Stability against breakup of charges (+3, +2, −2, −2) of masses (5, 2, 2, 1) in a plane

Four point charges move in a continuous plane, with H = Σ pᵢ²/2mᵢ + Σᵢ<ⱼ qᵢqⱼ/rᵢⱼ and ħ = 1. Particles 1 to 4 have charges +3, +2, −2, −2 and masses 5, 2, 2, 1. E is the bottom of the spectrum, at zero total momentum. Labels such as 13 name groups of particles. Is there a bound state, and by how much?

All bounds are rounded outwards (lower ones down, upper ones up), with T and the required −V rounded up. Percentages come from the printed numbers and, except the first trial function's, are rounded down.

By the HVZ theorem the continuum starts at the lowest breakup into two fragments. A trial energy proves binding only against lower bounds on those. A fragment with no attraction counts as 0, and a pair with attraction −g/r and ν = 1/mᵢ + 1/mⱼ has −2g²/ν. Triples are bounded below by a verified local energy (Barta) or by their pairs. Upper bounds come from Gaussians or from their own breakups. Rounded outwards:
13: g = 6, ν = 0.7, energy [−102.858, −102.857]
14: g = 6, ν = 1.2, energy −60
23: g = 4, ν = 1, energy −32
24: g = 4, ν = 1.5, energy [−21.334, −21.333]
123: [−103.048, −102.857], not shown to be below its pair 13
124: [−60.103, −60.000], not shown to be below its pair 14
134: [−115.846, −115.309], at least 12% below its pair 13
234: [−32.399, −32.256], at least 0.80% below its pair 23

The breakups are:
fragments | their charges | energy
13 + 24 | +1, 0 | [−124.192, −124.190]
134 + 2 | −1, +2 | [−115.846, −115.309]
123 + 4 | +3, −2 | [−103.048, −102.857]
14 + 23 | +1, 0 | −92
124 + 3 | +3, −2 | [−60.103, −60.000]
234 + 1 | −2, +3 | [−32.399, −32.256]
12 + 34 | +5, −4 | 0
The lowest is 13 + 24.

A first trial function is exp(−Σ aᵢⱼrᵢⱼ²), with a₁₃ = 120, a₁₄ = 0.26, a₂₃ = 0.17, a₂₄ = 11 and the rest zero. Its kinetic energy is Σaν ≈ (120 × 0.7 + 0.26 × 1.2 + 0.17 × 1 + 11 × 1.5) ≈ 101.0. Each ⟨1/r⟩ is √(2π/Ω), where Ω is the pair's resistance in a network of conductances aᵢⱼ: Ω₁₂ = 2.360, Ω₁₃ = 0.008326, Ω₁₄ = 2.341, Ω₂₃ = 2.361, Ω₂₄ = 0.09007, Ω₃₄ = 2.343. The potential energy is 6 × 1.632 − 6 × 27.47 − 6 × 1.638 − 4 × 1.631 − 4 × 8.352 + 4 × 1.638 ≈ −198.2. The total, about −97.2, is 22% short of −124.192.

Sums of such Gaussians, with every aᵢⱼ locally optimized as a random search adds terms, under a growing cap on their widths, give in ball arithmetic the upper bounds U. Margins are relative, and rounded down.
Gaussians | U | margin below −124.192 | seconds
1 | −97.5 | −21.5% | 0.07
3 | −117.6 | −5.31% | 0.2
8 | −123.5 | −0.558% | 0.6
20 | −127.658 | 2.79% | 1.4
60 | −128.823 | 3.72% | 3.4
200 | −128.952 | 3.83% | 11

U first passes −124.192 with 20 Gaussians. The system is bound, by at least 4.76. A separate splitting of H into triples gives E ≥ −140.23, so the binding energy is at most 16.1.

In the last trial state (⟨1/r⟩ is rounded so as to raise the energy, and ⟨r⟩ is uncertified):
pairs | qᵢqⱼ | ⟨1/r⟩ | ⟨r⟩ | ⟨r⟩ of the pair alone
12 | +6 | 5.9984 | 0.252 | –
13 | −6 | 31.953 | 0.0652 | 0.0583
14 | −6 | 11.349 | 0.197 | 0.100
23 | −4 | 7.2472 | 0.250 | 0.125
24 | −4 | 9.7295 | 0.201 | 0.188
34 | +4 | 8.4567 | 0.211 | –
Its potential energy is thus V ≤ −257.90, and its kinetic energy is found to be T ≤ 147.10/m₁ + 16.034/m₂ + 132.44/m₃ + 25.302/m₄. For other masses the same state, best dilated, gives E ≤ −V²/(4T). That proves binding if it's below each breakup whose fragments don't have opposite charges, since a 1/r tail binds any that do. For example:
change | T | E ≤ | those breakups ≥ | verdict
m₁ × 0.8 | 136.32 | −121.97 | −117.34 (13 + 24) | bound
m₁ × 1.25 | 123.08 | −135.09 | −130.43 (13 + 24) | bound
m₂ × 0.8 | 130.97 | −126.96 | −122.55 (13 + 24) | bound
m₂ × 1.25 | 127.36 | −130.55 | −125.72 (13 + 24) | bound
m₃ × 0.8 | 145.52 | −114.26 | −108.61 (13 + 24) | bound
m₃ × 1.25 | 115.72 | −143.69 | −141.34 (13 + 24) | bound
m₄ × 0.8 | 135.29 | −122.90 | −121.15 (13 + 24) | bound
m₄ × 1.25 | 123.90 | −134.20 | −127.48 (13 + 24) | bound
At the original masses it's enough that −V ≥ 253.11 > √(4 × 128.96 × 124.192). The repulsions add up to at most 69.82 and can only raise thresholds, so they could all be 6.8% stronger.